A particle in a polyiamond of 23 triangles

·· ·· ·· ▲A ·· ▲B ·· ·· ··
▲C ▼D ▲E ▼F ▲G ▼H ▲I ▼J ··
▼K ▲L ▼M ▲N ▼O ▲P ▼Q ▲R ▼S
·· ▼T ▲U ▼V ▲W ·· ·· ·· ··

These equilateral triangles of side 1 are joined along their common edges. Bound the lowest eigenvalue λ₁ of the continuum −∇² with hard walls. How much must be known about the higher levels?

Bounds are rounded outwards (lower ones down, upper ones up), and the tabulated levels μ are rounded down and Ritz values up. Gaps come from the printed bounds.

The area is 23√3/4, so Faber–Krahn gives λ₁ ≥ 1.824. Along the three lattice directions, chord lengths ℓ are at most (5, 4, 3) in N and O; (4, 4, 3) in G and H; (5, 3, 3) in L and M. Each chord costs at least π²/ℓ², |∇ψ|² is 2/3 of the three squared derivatives' sum, and no triangle, listed or not, has a smaller Σ1/ℓ² than the first, so λ₁ ≥ (2π²/3)(1/25 + 1/16 + 1/9) ≥ 1.405.

Crouzeix–Raviart functions are linear on each triangle and match only at edge midpoints. Their lowest level μ obeys μu = 16u − 4s, where s sums u over the other edges of an edge's two triangles. By Collatz–Wielandt, the largest s/u for any positive u on the 26 inner edges bounds μ from below:

edge | u | s | s/u ≤
AF | 44 | 73 + 79 = 152 | 3.455
BH | 35 | 72 + 49 = 121 | 3.458
CD | 19 | 16 + 50 = 66 | 3.474
CK | 16 | 19 + 35 = 54 | 3.375
DE | 50 | 19 + 73 + 81 = 173 | 3.460
EF | 73 | 44 + 50 + 81 + 79 = 254 | 3.480
EM | 81 | 50 + 73 + 69 + 88 = 280 | 3.457
FG | 79 | 44 + 73 + 72 + 86 = 275 | 3.482
GH | 72 | 35 + 79 + 86 + 49 = 249 | 3.459
GO | 86 | 79 + 72 + 87 + 60 = 298 | 3.466
HI | 49 | 35 + 72 + 25 + 38 = 170 | 3.470
IJ | 25 | 49 + 38 = 87 | 3.480
IQ | 38 | 49 + 25 + 35 + 23 = 132 | 3.474
KL | 35 | 16 + 69 + 36 = 121 | 3.458
LM | 69 | 81 + 35 + 36 + 88 = 240 | 3.479
LT | 36 | 35 + 69 + 21 = 125 | 3.473
MN | 88 | 81 + 69 + 87 + 69 = 306 | 3.478
NO | 87 | 86 + 88 + 69 + 60 = 303 | 3.483
NV | 69 | 88 + 87 + 35 + 30 = 240 | 3.479
OP | 60 | 86 + 87 + 35 = 208 | 3.467
PQ | 35 | 38 + 60 + 23 = 121 | 3.458
QR | 23 | 38 + 35 + 7 = 80 | 3.479
RS | 7 | 23 | 3.286
TU | 21 | 36 + 35 = 71 | 3.381
UV | 35 | 69 + 21 + 30 = 120 | 3.429
VW | 30 | 69 + 35 = 104 | 3.467

So μ ≥ 16 − 4×101/29 = 60/29, from NO. Liu's bound 1/λ₁ ≤ 1/μ + (0.1893h)² allows for what such functions miss on triangles of side h. With h = 1 it gives λ₁ ≥ 1.926. From above, take a continuous piecewise linear ψ with these values on the lattice with h = 1/2, where dots lie on the wall:

                 ·       ·
               ·   ·   ·   ·
     ·   ·   ·   5   ·   3   ·   ·   ·
   ·   6  10  13  12   9   6   2   ·
 ·   6  13  18  19  15  10   5   ·   ·   ·
   ·   9  17  19  15   9   5   2   0   ·
     ·   9  14  12   ·   ·   ·   ·   ·
       ·   6   7   4   ·
         ·   ·   ·   ·   ·

With Σψ² = 3432 and Σψψ′ = 8517 over neighbouring pairs, λ₁ ≤ 32(10296 − 8517)/(10296 + 8517) ≤ 3.026. On finer meshes, the same two methods give:

h | edges | μ | lower | upper | gap/upper | time
1/2 | 121 | 2.469 | 2.415 | 3.020 | 20% | 7 ms
1/4 | 518 | 2.6047 | 2.589 | 2.808 | 7.8% | 10 ms
1/8 | 2140 | 2.658 | 2.654 | 2.738 | 3.1% | 30 ms
1/16 | 8696 | 2.6799 | 2.678 | 2.712 | 1.3% | 0.3 s (also bounding λ₂ to λ₅)

The finest mesh also proves λ₂ ≥ ρ = 4.82. For a normalized trial state u of energy Λ < ρ and a field σ with div σ = −Λu, let η² = ∫|σ − ∇u|². Lehmann–Goerisch gives 1/λ₁ ≤ 1/Λ + ρη²/(Λ²(ρ − Λ)).

degree | triangles | η² | lower | upper Λ | gap/upper | time
2 | 92 | 0.060 | 2.60 | 2.74 | 5.1% | 10 ms
4 | 92 | 0.0154 | 2.670 | 2.705 | 1.3% | 10 ms
2 | 200, graded | 0.0087 | 2.683 | 2.703 | 0.74% | 10 ms
4 | 308, graded | 7.3×10⁻⁵ | 2.69520 | 2.695374 | 0.0065% | 30 ms

Keep degree 4 without grading, whose lowest Ritz values are 2.705, 4.861, 7.474 and 8.148. With n states, ρ must bound level n + 1 and exceed the n-th of these.

n | source of ρ | ρ | λ₁ ≥ | gap/2.705
1 | two equal discs (Krahn–Szegő) | 3.64 | 2.646 | 2.2%
1 | h = 1/2 | 4.34 | 2.664 | 1.5%
1 | h = 1/4 | 4.67 | 2.668 | 1.4%
1 | h = 1/16 | 4.82 | 2.670 | 1.3%
2 | h = 1/16 | 7.42 | 2.680 | 0.92%
4 | h = 1/16 | 11.5 | 2.684 | 0.78%